Random pinning in a harmonic strained honeycomb lattice: the zero-point energy

Atoms of mass 1 on the infinite strained honeycomb lattice (zigzag chains, joined by vertical bonds) have one displacement x each. A site has 2 zigzag bonds and 1 vertical bond. A bond costs ½K(x_i − x_j)², with K = 1 (zigzag) and 3 (vertical), and each site has a tether x². Independently, with probability 1/3, each tether has its stiffness multiplied by 16.
Bound the quantum ground-state energy per atom, e, with ħ = 1.

Bounds and ranges, including those in percent, are rounded outwards (lower ends down, upper ends up). Gaps and other percentages come from the printed bounds.

Let ξ = 1 or 16 be the factor on a tether's stiffness, so that ξ_k = ⟨ξᵏ⟩ = 6, 86, 1366, 21846. With D the force-constant matrix in mass-weighted coordinates, e = ½ tr √D per atom. This is 1.281494 to 1.281495 if every ξ = 1, and 3.038316 to 3.038317 if every ξ = 16. It is jointly concave in the ξ's and, as a trace norm, jointly convex in their square roots. By Jensen's inequality, the uniform crystal with ξ = 6 gives e ≤ 2.052, and that with ξ = 4 = ⟨√ξ⟩² gives e ≥ 1.787. Raising one ξ lowers D^(−1/2), and with it the slope of e in any other, so e is also concave in the probability. Two pure domains thus give e ≥ 2/3 × 1.281494 + 1/3 × 3.038316 ≥ 1.867.

At most μ₀ = 1 mode per atom can have ω > 0. The moments μ_k = tr Dᵏ per atom are sums over closed walks on the atoms. Staying has the weight (5 + 2ξ)/m, and stepping along a bond −K/m. Using one tether j times brings a factor ξ_j:
μ₁ = 5 + 2ξ₁ = 17
μ₂ = 36 + 20ξ₁ + 4ξ₂ = 500
μ₃ = 290 + 216ξ₁ + 60ξ₂ + 8ξ₃ = 17674
μ₄ = 2434 + 2320ξ₁ + 776ξ₂ + 88ξ₁² + 160ξ₃ + 16ξ₄ = 654354

Now 2e sums ω over the modes, and μ_k sums ω²ᵏ. By Hölder's inequality, e ≤ ½√(μ₀μ₁) ≤ 2.0616 and e ≥ ½√(μ₁³/μ₂) ≥ 1.5673. Polynomials that are nonnegative for ω ≥ 0 and have no odd power beyond ω, summed over the modes, do better:
(ω − 3)²(ω − 6)²(ω² + 18ω + 99) = ω⁶ − 108ω⁴ + 6075ω² − 26244ω + 32076 ≥ 0, so 52488e ≤ 32076μ₀ + 6075μ₁ − 108μ₂ + μ₃, or e ≤ 1.8867.
ω(ω − 3)²(ω − 6)²(11ω³ + 198ω² + 1251ω + 2916) = 11ω⁸ − 1026ω⁶ + 33291ω⁴ − 539460ω² + 944784ω ≥ 0, so 1889568e ≥ 539460μ₁ − 33291μ₂ + 1026μ₃ − 11μ₄, or e ≥ 1.8316.

Such polynomials with n double roots need the moments up to μ_2n, and the best roots are Gauss nodes. The moments are exact, from an expansion in the fluctuations of ξ with the listed number of terms.
n | μ_2n/μ_(2n−1) | terms | e ≥ | e ≤ | gap/upper bound | seconds from n − 1 to n
2 | 37.0 | 17 | 1.837 | 1.882 | 2.4% | 0.001
3 | 37.7 | 50 | 1.8560 | 1.8752 | 1.0% | 0.001
4 | 37.9 | 137 | 1.87039 | 1.87309 | 0.14% | 0.002
5 | 38.1 | 365 | 1.87160 | 1.87292 | 0.070% | 0.003
6 | 38.2 | 950 | 1.872681 | 1.872828 | 0.0078% | 0.004
8 | 38.5 | 6170 | 1.872801 | 1.872818 | 0.00091% | 0.02
9 | 38.7 | 15477 | 1.872809 | 1.872817 | 0.00043% | 0.05
In all, 1.872809 ≤ e ≤ 1.872817.

The random mixture lies 0.305% to 0.307% above two pure domains. At other probabilities, with n = 14:
probability | μ₁ | μ₂ | e ≥ | e ≤ | excess over domains
0.1 | 10 | 192 | 1.459534 | 1.459535 | 0.161% to 0.162%
0.25 | 14.5 | 390 | 1.725552 | 1.725553 | 0.281% to 0.283%
0.5 | 22 | 720 | 2.166256 | 2.166257 | 0.293% to 0.295%
0.75 | 29.5 | 1050 | 2.603793 | 2.603794 | 0.180% to 0.181%
0.9 | 34 | 1248 | 2.864860 | 2.864861 | 0.077% to 0.078%